Stability against breakup of t μ⁺ μ⁻ μ⁻

Four point charges move in continuous three-dimensional space, with H = Σ pᵢ²/2mᵢ + Σᵢ<ⱼ qᵢqⱼ/rᵢⱼ and ħ = 1. Particles 1 to 4 are t, μ⁺, μ⁻, μ⁻, with charges +1, +1, −1, −1 and masses 26.58, 1, 1, 1 in muon masses, so that energies are in muonic hartree. Only Coulomb forces act, and nothing decays. E is the bottom of the spectrum, at zero total momentum, with identical particles symmetric in space. Labels such as 13 name groups of particles. Is there a bound state, and by how much?

All bounds are rounded outwards (lower ones down, upper ones up), with T and the required −V rounded up. Percentages come from the printed numbers and, except the first trial function's, are rounded down.

By the HVZ theorem the continuum starts at the lowest breakup into two fragments. A trial energy proves binding only against lower bounds on those. A fragment with no attraction counts as 0, and a pair with attraction −g/r and ν = 1/mᵢ + 1/mⱼ has −g²/(2ν). Triples are bounded below by a verified local energy (Barta) or by their pairs. Upper bounds come from Gaussians or from their own breakups. Rounded outwards:
13 (t μ⁻), 14: g = 1, ν = 1/26.58 + 1, energy [−0.48188, −0.48187]
23 (μ⁺ μ⁻), 24: g = 1, ν = 2, energy −0.25
123 (t μ⁺ μ⁻), 124: [−0.48262, −0.48187], not shown to be below its pair 13
134 (t μ⁻ μ⁻): [−0.51027, −0.50753], at least 5.3% below its pair 13
234 (μ⁺ μ⁻ μ⁻): [−0.26380, −0.26200], at least 4.8% below its pair 23

The breakups, up to symmetry, are:
fragments | their charges | energy
13 + 24 | 0, 0 | [−0.73188, −0.73187]
134 + 2 | −1, +1 | [−0.51027, −0.50753]
123 + 4 | +1, −1 | [−0.48262, −0.48187]
234 + 1 | −1, +1 | [−0.26380, −0.26200]
12 + 34 | +2, −2 | 0
The lowest is 13 + 24.

A first trial function is exp(−Σ aᵢⱼrᵢⱼ²), with a₁₃ = a₁₄ = 0.12, a₂₃ = a₂₄ = 0.029 and the rest zero. Its kinetic energy is (3/2)Σaν ≈ (3/2)(2 × 0.12 × 1.038 + 2 × 0.029 × 2) ≈ 0.548. Each ⟨1/r⟩ is √(8/(πΩ)), where Ω is the pair's resistance in a network of conductances aᵢⱼ: Ω₁₂ = 21.41, Ω₁₃ = Ω₁₄ = 7.522, Ω₂₃ = Ω₂₄ = 20.60, Ω₃₄ = 13.42. The potential energy is 0.3449 − 2 × 0.5818 − 2 × 0.3516 + 0.4356 ≈ −1.086. The total, about −0.538, is 26% short of −0.73188.

Sums of such Gaussians, symmetrized and with every aᵢⱼ locally optimized as a random search adds terms, under a growing cap on their widths, give in ball arithmetic the upper bounds U. Margins are relative, and rounded down.
Gaussians | U | margin below −0.73188 | seconds
1 | −0.634 | −13.4% | 0.04
3 | −0.722 | −1.35% | 0.1
8 | −0.754 | 3.02% | 0.5
20 | −0.76528 | 4.56% | 2.0
60 | −0.76751 | 4.86% | 6.1
200 | −0.76768 | 4.89% | 22

U first passes −0.73188 with eight Gaussians. The system is bound, by at least 0.0358. A separate splitting of H into triples gives E ≥ −0.8798, so the binding energy is at most 0.148.

In the last trial state (⟨1/r⟩ is rounded so as to raise the energy, and ⟨r⟩ is uncertified):
pairs | qᵢqⱼ | ⟨1/r⟩ | ⟨r⟩ | ⟨r⟩ of the pair alone
12 | +1 | 0.33694 | 3.79 | –
13, 14 | −1 | 0.70007 | 2.42 | 1.56
23, 24 | −1 | 0.41407 | 3.54 | 3.00
34 | +1 | 0.35597 | 3.73 | –
Its potential energy is thus V ≤ −1.5353, and its kinetic energy is found to be T ≤ 0.54540/m₁ + 0.13570/m₂ + 0.30574/m₃ + 0.30574/m₄. For other masses the same state, best dilated, gives E ≤ −V²/(4T). That proves binding if it's below each breakup whose fragments don't have opposite charges, since a 1/r tail binds any that do. For example:
change | T | E ≤ | those breakups ≥ | verdict
m₁ × 0.8 | 0.77283 | −0.7625 | −0.7276 (13 + 24) | bound
m₁ × 1.25 | 0.76360 | −0.7717 | −0.7354 (13 + 24) | bound
m₂ × 0.8 | 0.80163 | −0.7351 | −0.7041 (13 + 24) | bound
m₂ × 1.25 | 0.74056 | −0.7957 | −0.7597 (13 + 24) | bound
m₃ × 0.8 | 0.84414 | −0.6980 | −0.7041 (14 + 23) | undecided
m₃ × 1.25 | 0.70656 | −0.8340 | −0.8470 (13 + 24) | undecided
m₃ and m₄ × 0.8 | 0.92057 | −0.6401 | −0.6106 (13 + 24) | bound
m₃ and m₄ × 1.25 | 0.64541 | −0.9130 | −0.8748 (13 + 24) | bound
At the original masses it's enough that −V ≥ 1.4992 > √(4 × 0.76770 × 0.73188). The repulsions add up to at most 0.6930 and can only raise thresholds, so they could all be 5.2% stronger.

Suppose that only one level of the trial state's symmetry lay below ρ = −0.73188, which isn't proved. With the state's variance of 0.0123 and ρ − U ≥ 0.0358, Temple's inequality would give E ≥ −0.7676899 − 0.0123/0.0358 ≥ −1.112, no better than −0.8798. A further calculation, which weights the residual by the inverse kinetic energy (Lehmann and Goerisch), would give −0.768036. Without the hypothesis, this shows only that some level lies between that value and ρ.